Ground-state bootstrap of three coupled Kerr oscillators with one-photon driving

Bosonic modes a, b and c have, with no cut-off on the number of quanta,
  H = a†²a² + 2a†a − 3(a† + a) + b†²b² + 2b†b − 3(b† + b) + c†²c² + 2c†c − 3(c† + c) − 0.25(a†b + b†a) − 0.25(b†c + c†b) − 0.25(a†c + c†a).
Bound its lowest eigenvalue E₀ on both sides.

Bounds, including derived ones, are rounded outwards (lower ones down, upper ones up). Widths come from the printed numbers.

Means are taken in a ground state, averaged over (b, c) → (c, b), (a, b) → (b, a) and complex conjugation, so they are real. The equations of motion are
  [a, H] = 2a†a² + 2a − 0.25b − 0.25c − 3
  [b, H] = 2b†b² − 0.25a + 2b − 0.25c − 3
  [c, H] = 2c†c² − 0.25a − 0.25b + 2c − 3
Stationarity, ⟨[O, H]⟩ = 0, gives
  O = a: 2⟨a†a²⟩ + 2⟨a⟩ − 0.25⟨b⟩ − 0.25⟨c⟩ − 3 = 0
  O = a²: 4⟨a†a³⟩ + 6⟨a²⟩ − 0.5⟨ab⟩ − 0.5⟨ac⟩ − 6⟨a⟩ = 0
  O = ab: 2⟨a†a²b⟩ + 2⟨b†ab²⟩ − 0.25⟨a²⟩ + 4⟨ab⟩ − 0.25⟨ac⟩ − 0.25⟨b²⟩ − 0.25⟨bc⟩ − 3⟨a⟩ − 3⟨b⟩ = 0
  O = b: 2⟨b†b²⟩ − 0.25⟨a⟩ + 2⟨b⟩ − 0.25⟨c⟩ − 3 = 0
  O = c: 2⟨c†c²⟩ − 0.25⟨a⟩ − 0.25⟨b⟩ + 2⟨c⟩ − 3 = 0
No operator lowers the ground energy, so ⟨O†[H, O]⟩ ≥ 0:
  O = a: −2⟨a†²a²⟩ − 2⟨a†a⟩ + 0.25⟨b†a⟩ + 0.25⟨c†a⟩ + 3⟨a⟩ ≥ 0
  O = a†: 2⟨a†²a²⟩ + 6⟨a†a⟩ − 0.25⟨b†a⟩ − 0.25⟨c†a⟩ − 3⟨a⟩ + 2 ≥ 0
  O = a†a: 0.25⟨b†a⟩ + 0.25⟨c†a⟩ + 3⟨a⟩ ≥ 0
  O = a†b: 2⟨a†²b†a²b⟩ − 2⟨a†b†²ab²⟩ + 0.25⟨a†b†a²⟩ + 4⟨a†b†ab⟩ + 0.25⟨a†c†ab⟩ − 0.25⟨b†²ab⟩ − 0.25⟨b†c†ab⟩ − 2⟨b†²b²⟩ + 3⟨a†ab⟩ − 3⟨b†ab⟩ + 0.25⟨b†a⟩ + 0.25⟨c†b⟩ + 3⟨b⟩ ≥ 0

By themselves, squares O†O with O above degree 2 add nothing, since their leading terms can't cancel. They count in the rows that impose both ⟨O†O⟩ ≥ 0 and ⟨O†[H, O]⟩ ≥ 0. The table has the least and greatest ⟨H⟩ that the constraints allow, for all O up to a degree, from exactly checked semidefinite duals. The width between them is relative to 0.434, the best upper bound's gain over the best coherent state, whose energy is about −10.604.

constraints | free moments | lower | upper | width | seconds
squares only | 28 | −11.037587 | none | — | 0.05
both, degree 2 | 44 | −11.037587 | −11.007 | 0.070 | 0.2
both, degree 3 | 155 | −11.037511901 | −11.037511861 | 9.2×10⁻⁸ | 10

A trial state with 18 oscillator states a mode gives E₀ ≤ −11.037511892.

With ⟨H⟩ at most the trial state's energy, the constraints bound other means, beside uncertified values.

mean of | certified at degree 3 | an optimum with squares only
a†a | [0.95742, 0.95743] | 0.96
a†²a² | [0.64496, 0.64497] | 0.64
a† + a | [1.92474, 1.92475] | 1.92
a†² + a² | [1.52481, 1.52483] | 1.52
a†b + b†a | [1.85893, 1.85894] | 1.86
a†b† + ab | [1.83377, 1.83378] | 1.83
a†b†ab | [0.90393, 0.90394] | 0.90

The best coherent state, rounded to a = 0.9, b = 0.9 and c = 0.9, gives E₀ ≤ −10.586. The ratio ⟨a†²a²⟩/⟨a†a⟩² is in [0.7035, 0.7037], so the number distribution is narrower than Poisson's. The variance of a + a† is in [0.7349, 0.7351], below the vacuum's 1. The covariance of a†a and b†b is negative, in [−0.01275, −0.01271].